Lehmann's bounds on two ¹Σg⁺ levels of O₂¹⁴⁺ at R = 0.4 bohr

Two electrons move in the continuum around fixed nuclei: O(1) and O(2) are a distance R apart, where R = 0.4. In atomic units Ĥ = h₁ + h₂ + 1/r₁₂, with h = −∇²/2 − 8/r_O(1) − 8/r_O(2). Energies omit the nuclear repulsion, 64/0.4 = 160. The point group is D∞h, of whose rotations about the z axis only multiples of 45° are used to sort the states. In the sector ¹Σg⁺ (totally symmetric), the levels are E₀ ≤ E₁ ≤ …, with each multiplet counted once. Enclose the lowest few together.

Energy bounds are rounded outwards (lower ones and ρ down, upper ones up), and certified gaps are rounded up. The height above E₀ and its percentage come from the printed bounds.

The states of h below −11.3 are counted by the eigenvalues above 1 of its Birman–Schwinger kernel. Expanding that in 1300 Sturmians, with a bound on the rest, shows that eigenvalue number 14 is at most 0.947, so there are only 13: 3×σg + 2×σu + 2×πu + πg + δg. Gaussian orbitals |i⟩ approximate those, and 2×σg + πg + σu + πu more, marked °, allow for correlation. Bounds on their residuals prove h ≥ Σ eᵢ|i⟩⟨i| − 11.3(1 − P), where P projects on all 20. These are the main ones used below, with their radius about the centre of charge and their e:

orbital | √⟨r²⟩ | e
1σg | 0.253 | −56.531
1σu | 0.300 | −44.947
2σg | 0.647 | −19.973
3σg | 0.57 | −16.837
2σu | 0.77 | −16.115
4σg° | 0.60 | −8.633
5σg° | 0.49 | −5.790

Without repulsion a configuration has its bare energy, the sum of its e. A state with an electron outside P is only known to lie above −56.531 − 11.3 = −67.831, a ceiling on every bound from these orbitals. Bazley's projection restores part of the repulsion: by Cauchy–Schwarz, 1/r₁₂ is at least the operator that is (Q r₁₂ Q)⁻¹ on a set Q of configurations and 0 elsewhere, so that replacement lowers every level.

Alone in Q, a configuration is lifted by 1/⟨r₁₂⟩, which is less than its true ⟨1/r₁₂⟩, while the others stay at their bare energies. The lowest few are:

sector | configuration | bare | ⟨r₁₂⟩ | bare + 1/⟨r₁₂⟩ | ⟨1/r₁₂⟩
¹Σg⁺ | (1σg)² | −56.531 − 56.531 = −113.062 | 0.3246 | −109.98 | 4.12
¹Σg⁺ | (1σu)² | −44.947 − 44.947 = −89.894 | 0.3781 | −87.25 | 3.91
¹Σg⁺ | 1σg 2σg | −56.531 − 19.973 = −76.504 | 0.6417 | −74.95 | 2.11
¹Σg⁺ | 1σg 3σg | −56.531 − 16.837 = −73.368 | 0.5630 | −71.59 | 2.44
¹Σg⁺ | 1σg 4σg° | −56.531 − 8.633 = −65.164 | 0.5538 | −63.36 | 3.17
¹Σg⁺ | 1σg 5σg° | −56.531 − 5.790 = −62.321 | 0.4659 | −60.17 | 3.81
¹Σg⁺ | 1σu 2σu | −44.947 − 16.115 = −61.062 | 0.7567 | −59.74 | 1.86

That projection supplies a ρ ≤ Eₙ. Take the lowest n Ritz functions ψ of K correlated Gaussians, with upper bounds λ and residuals r = (Ĥ − λ)ψ. If their matrix of (Ĥ − x)(Ĥ − ρ) has k negative eigenvalues, then at least k levels lie between x and ρ, so Eₙ₋ₖ > x. That is Lehmann's bound. Even with half its kinetic energy, h is certified to stay above −90. So with T the electrons' kinetic energy and any s > 0, Ĥ + c ≥ (T + s)/2 for c = 180 + s/2. Dividing the product by Ĥ + c gives a weighted bound, in which (ρ + c)μ takes the place of ‖r‖² when x is near λ, for a certified μ ≥ 2⟨r|(T + s)⁻¹|r⟩. For comparison, "one by one" estimates the gap from applying that to single functions from the top down, each taking as its ρ the better of the result for the level above and Bazley's bound on it.

¹Σg⁺ has 5·6/2 (σg⊗σg) + 3·4/2 (σu⊗σu) + 3·4/2 (πu⊗πu) + 2·3/2 (πg⊗πg) + 1·2/2 (δg⊗δg) = 31 configurations. With Q made from the lowest orbitals:

orbitals | size of Q | E₀ ≥ | E₁ ≥ | E₂ ≥
1 | 1 | −109.982 | −89.894 | −76.504
2 | 2 | −109.752 | −86.991 | −76.504
4 | 3 | −109.727 | −86.987 | −76.504
5 | 5 | −109.654 | −86.985 | −74.879
7 | 10 | −109.632 | −86.845 | −74.840
13 | 14 | −109.621 | −86.840 | −74.837
15 | 23 | −109.476 | −86.643 | −74.634
20 | 31 | −109.348 | −86.415 | −74.576

Take n = 2, ρ = −74.58, s = 50 and c = 205. In brackets is each Ritz value's gap to its weighted lower bound, with both rounded outwards:

K | λ₀ | λ₁ | seconds
8 | −108.787 (2.379) | −85.545 (10.452) | 0.1
16 | −109.044 (0.349) | −85.962 (1.653) | 0.4
32 | −109.075 (0.053) | −86.016 (0.182) | 1
64 | −109.0805 (0.0037) | −86.022 (0.012) | 2.8
128 | −109.08090 (0.00027) | −86.02242 (0.00085) | 9.1
256 | −109.080931 (0.000026) | −86.02244 (0.00014) | 37

At K = 256, the certified gaps compare with the estimates from the matrix's diagonal alone:

level | ‖r‖²/(ρ − λ) | unweighted gap | μ(ρ + c)/(ρ − λ) | weighted gap | one by one
E₀ | 18.4/34.500931 ≈ 0.53 | 0.54 | 6.54×10⁻⁶·130.42/34.500931 ≈ 2.5×10⁻⁵ | 0.000026 | 3.4×10⁻⁵
E₁ | 24.5/11.44244 ≈ 2.1 | 2.2 | 1.16×10⁻⁵·130.42/11.44244 ≈ 0.00013 | 0.00014 | 0.00013

level | leading configurations (uncertified) | best enclosure | height above E₀
E₀ | (1σg)² over 99% | [−109.080957, −109.080931] | —
E₁ | (1σu)² 99% | [−86.02258, −86.02244] | [23.058351, 23.058517] (±0.00036%)